Two bosons in a one-dimensional trap with a point barrier

Two identical bosons A of mass 1 move on a continuous line, each in a harmonic trap with ħ = ω = 1, at whose centre sits a fixed point barrier B. Pairs repel by gδ(x − x′), with g(AA) = 10 and g(AB) = 10. E is the second level of even parity.

Bounds are rounded outwards (lower ones down, upper ones up). Gaps come from the printed numbers.

In mass-scaled coordinates this is a plane oscillator, where a pair of reduced mass μ makes a δ line of strength γ = g√μ: 10√(1/2) = 7.0711 for AA and 10√1 = 10.000 for AB. Each ordering fills a wedge of angle φ, with cos²φ = (1/2) × 1/1² = 1/2 (45.00°) for AAB and φ = 90° for ABA. Free levels are 1, 3, 3, 5, 5, 5, 7, 7, …, and hard cores on all three pairs give 1 + 180°/45.00° in AAB, so 3 ≤ E ≤ 5.

In the free states with (2, 0) and (0, 2) quanta along and across AA, √π V = 7.0711 × [[1, 0], [0, 1/2]] + 2 × 10.000 × [[3/8, 3/8], [3/8, 3/8]] ≈ [[14.571, 7.500], [7.500, 11.036]], with eigenvalues 5.098 and 20.509, so first order estimates 3 + 5.098/√π = 5.876, beyond even the hard-core value.

Weinstein weakens each line by letting it act on only n Hermite modes. With G their free resolvent, each negative eigenvalue of 1/γ + G(ε) is a level lifted above ε. Take ε = 3.2 and the mode exp(−x²/2), which leaves 2.7 for the motion across. On one line G = Γ(−1.1)/2Γ(−0.6) = −1.3139. Between lines √π G = Σⱼ C(2j, j) 4⁻ʲ cos²ʲφ/(2j + 1 − ε):
AA and AB: −1/2.2 − (1/4)/0.2 + (3/32)/1.8 + (5/128)/3.8 + (35/2048)/5.8 + …, so the whole series gives G = −0.9239
AB and the other AB: −1/2.2, so G = −0.2564.
On AA and the normalized sum of the AB modes (whose coupling to AA gains √2), 1/γ + G = [[0.1414 − 1.3139, −1.3066], [−1.3066, 0.1000 − 1.3139 − 0.2564]], with eigenvalues −2.64 and −0.0063. Of three free levels under 3.2, one can stay, so E ≥ 3.2. At 3.25, [[−0.880, −1.098], [−1.098, −1.172]] lifts one of three, too few.

Rayleigh–Ritz with polynomials in each wedge's polar coordinates gives upper bounds. Gaps are relative to the shift from 3, about 1.50.
n | trial functions | lower | upper | gap | time
1 | hard cores | 3.20 | 5.00 | 120% | 90 ms
2 | 15 | 4.32 | 4.71 | 26% | 0.10 s
4 | 45 | 4.49922 | 4.49946 | 0.016% | 0.11 s
8 | 91 | 4.499386 | 4.499430 | 0.0029% | 0.15 s
16 | 191 | 4.499414 | 4.499430 | 0.0011% | 0.30 s
32 | 305 | 4.4994242 | 4.4994293 | 0.00034% | 0.62 s
So 4.4994242 ≤ E ≤ 4.4994293. Eight modes give 3.000 without AA (whose trial ⟨V⟩ is 0.325) and 3.777 without AB (whose trial ⟨V⟩ is 0.122).

The same methods enclose the other low levels of this symmetry.
level | free | bounds (lower at n = 8) | all cores hard
lowest | 1 | [2.88801, 2.88884] | 1 + 180°/90.00° ≈ 3.000 in ABA
third | 3 | [4.8607, 4.8637] | 3 + 180°/90.00° ≈ 5.000 in ABA
fourth | 5 | [6.42769, 6.42785] | 3 + 180°/45.00° ≈ 7.000 in AAB
fifth | 5 | [6.8278, 6.8298] | 5 + 180°/90.00° ≈ 7.000 in ABA
sixth | 5 | [6.8397, 6.8447] | 1 + 540°/90.00° ≈ 7.000 in ABA

Scaling all couplings:
g(AA), g(AB) | lower at n = 16 | upper
1, 1 | 3.270495 | 3.270512
5, 5 | 4.115949 | 4.116000
20, 20 | 4.7374800 | 4.7374846
100, 100 | 4.9460632 | 4.9460646